A sum of squares for a Heisenberg magnet on a graph of eight sites and 13 bonds

Site i has spin sᵢ and spin vector Sᵢ (ħ = 1). Enclose the lowest eigenvalue E₀ of
  H = 3S₁·S₂ + 3S₁·S₃ + S₂·S₄ + S₂·S₅ + S₂·S₆ + S₃·S₆ + S₃·S₇ + S₃·S₈ + 2S₄·S₅ + 3S₅·S₆ + 3S₅·S₈ + 3S₆·S₈ + 2S₇·S₈, with all spins 1/2

Bounds are rounded outwards (lower ones down, upper ones up). Percentages come from the rounded numbers as printed.

The aim is to write the energy as a constant plus squares A†A, whose means cannot be negative. Write [i j] for 4Sᵢ·Sⱼ. For spins ½, [i j]² = 3 − 2[i j] and [i j][j k] + [j k][i j] = 2[i k]. H is unchanged by the site permutation (2 3)(4 7)(5 8). Average the ground state over the group that this generates, and write ≃ between operators that then have equal means. Let K = 4H ≃ 6[1 2] + 2[2 4] + 2[2 5] + 2[2 6] + 4[4 5] + 6[5 6] + 3[5 8], and take
  A₁ = 8 + 2[1 2] + [1 3] + [2 4] + [2 5] + [2 6]
    A₁² = 88 + 24[1 2] + 14[1 3] + 14[2 4] + 14[2 5] + 14[2 6] + 4[2 3] + 4[1 4] + 4[1 5] + 4[1 6] + 2[1 3][2 4] + 2[1 3][2 5] + 2[1 3][2 6] + 2[4 5] + 2[4 6] + 2[5 6] ≃ 88 + 38[1 2] + 14[2 4] + 14[2 5] + 14[2 6] + 4[2 3] + 4[1 4] + 4[1 5] + 4[1 6] + 2[1 3][2 4] + 2[1 3][2 5] + 2[1 2][3 6] + 2[4 5] + 2[4 6] + 2[5 6]
  A₂ = [1 2] − [3 6] − [3 7] − [3 8]
    A₂² = 12 − 2[1 2] − 2[1 2][3 6] − 2[1 2][3 7] − 2[1 2][3 8] − 2[3 6] + 2[6 7] + 2[6 8] − 2[3 7] + 2[7 8] − 2[3 8] ≃ 12 − 2[1 2] − 2[1 2][3 6] − 2[1 3][2 4] − 2[1 3][2 5] − 2[2 6] + 2[4 6] + 2[5 6] − 2[2 4] + 2[4 5] − 2[2 5]
  A₃ = 7 + 2[5 6] − 2[5 7] − 4[6 7]
    A₃² = 121 + 36[5 6] − 52[5 7] − 96[6 7] ≃ 121 + 36[5 6] − 52[4 8] − 96[4 6]
  A₄ = 4 + [4 5] + [5 6] + [5 8]
    A₄² = 25 + 6[4 5] + 6[5 6] + 6[5 8] + 2[4 6] + 2[4 8] + 2[6 8] ≃ 25 + 6[4 5] + 8[5 6] + 6[5 8] + 2[4 6] + 2[4 8]
  A₅ = [1 5] + 2[1 6] + 2[1 7] + 2[1 8]
    A₅² = 39 − 2[1 5] + 4[5 6] + 4[5 7] + 4[5 8] − 8[1 6] + 8[6 7] + 8[6 8] − 8[1 7] + 8[7 8] − 8[1 8] ≃ 39 − 10[1 5] + 12[5 6] + 4[4 8] + 4[5 8] − 8[1 6] + 8[4 6] − 8[1 4] + 8[4 5]
Let W = 15A₁² + 15A₂² + 2A₃² + 42A₄² + 6A₅², and compare it with the energy term by term:
operator | coefficient in W | in 90K
[1 2] | 15·38 + 15·(−2) = 540 | 540
[2 4] | 15·14 + 15·(−2) = 180 | 180
[2 5] | 15·14 + 15·(−2) = 180 | 180
[2 6] | 15·14 + 15·(−2) = 180 | 180
[4 5] | 15·2 + 15·2 + 42·6 + 6·8 = 360 | 360
[5 6] | 15·2 + 15·2 + 2·36 + 42·8 + 6·12 = 540 | 540
[5 8] | 42·6 + 6·4 = 276 | 270
[2 3] | 15·4 = 60 | 0
[1 4] | 15·4 + 6·(−8) = 12 | 0
[1 5] | 15·4 + 6·(−10) = 0 | 0
[1 6] | 15·4 + 6·(−8) = 12 | 0
[1 3][2 4] | 15·2 + 15·(−2) = 0 | 0
[1 3][2 5] | 15·2 + 15·(−2) = 0 | 0
[1 2][3 6] | 15·2 + 15·(−2) = 0 | 0
[4 6] | 15·2 + 15·2 + 2·(−96) + 42·2 + 6·8 = 0 | 0
[4 8] | 2·(−52) + 42·2 + 6·4 = 4 | 0
1 | 15·88 + 15·12 + 2·121 + 42·25 + 6·39 = 3026 | 0
So 90K ≃ W − 3026 − 6[5 8] − 60[2 3] − 12[1 4] − 12[1 6] − 4[4 8]. As ⟨W⟩ ≥ 0 and each bracket is −3 or 1, 4E₀ ≥ (−3026 − 6 − 60 − 12 − 12 − 4)/90 = −104/3 ≥ −34.6667.

For an upper bound, take 3a + 4b + 2c + 2d, where a = (1,2)(3,7)(4,5)(6,8), b = (1,3)(2,6)(4,5)(7,8), c = (1,3)(2,5)(4,8)(6,7), d = (1,2)(3,6)(4,5)(7,8) are products of singlets (↑↓ − ↓↑)/√2. Between two of them, Sᵢ·Sⱼ is −3/4 or 3/4 times the overlap if their bonds link i to j in an odd or even number of steps, and otherwise 0. So
  ⟨a|H|a⟩ = (3/4)(−3 − 1 − 2 − 3) = −27/4
  ⟨a|b⟩ = 1/4, ⟨a|H|b⟩ = (3/16)(−3 − 3 − 1 − 1 − 1 + 1 − 2 − 3 − 2) = −45/16
  ⟨a|c⟩ = 1/8, ⟨a|H|c⟩ = (3/32)(−3 − 3 + 1 − 1 + 1 + 1 − 1 − 1 − 2 − 3 + 3 − 3 + 2) = −27/32
  ⟨a|d⟩ = 1/2, ⟨a|H|d⟩ = (3/8)(−3 − 1 − 1 + 1 − 2 − 3 − 2) = −33/8
  ⟨b|H|b⟩ = (3/4)(−3 − 1 − 2 − 2) = −6
  ⟨b|c⟩ = −1/4, ⟨b|H|c⟩ = (−3/16)(−3 + 1 − 1 − 1 − 2 + 3 + 3 + 3 − 2) = −3/16
  ⟨b|d⟩ = 1/2, ⟨b|H|d⟩ = (3/8)(−3 − 3 − 1 − 1 − 2 − 2) = −9/2
  ⟨c|H|c⟩ = (3/4)(−3 − 1) = −3
  ⟨c|d⟩ = −1/8, ⟨c|H|d⟩ = (−3/32)(−3 − 3 + 1 − 1 − 1 − 1 + 1 − 1 − 2 + 3 + 3 + 3 − 2) = 9/32
  ⟨d|H|d⟩ = (3/4)(−3 − 1 − 2 − 2) = −6
and ⟨H⟩ = [9·(−27/4) + 24·(−45/16) + 12·(−27/32) + 12·(−33/8) + 16·(−6) + 16·(−3/16) + 16·(−9/2) + 4·(−3) + 8·(9/32) + 4·(−6)]/[9 + 24·(1/4) + 12·(1/8) + 12·(1/2) + 16 + 16·(−1/4) + 16·(1/2) + 4 + 8·(−1/8) + 4] = −349/44 ≤ −7.9318.

Hence −8.6667 ≤ E₀ ≤ −7.9318, a gap of 9.3% of the trial energy's depth below the spectrum's mean (at 0). Numerically (uncertified) E₀ ≈ −8.2333, so the lower bound has 59% of the slack.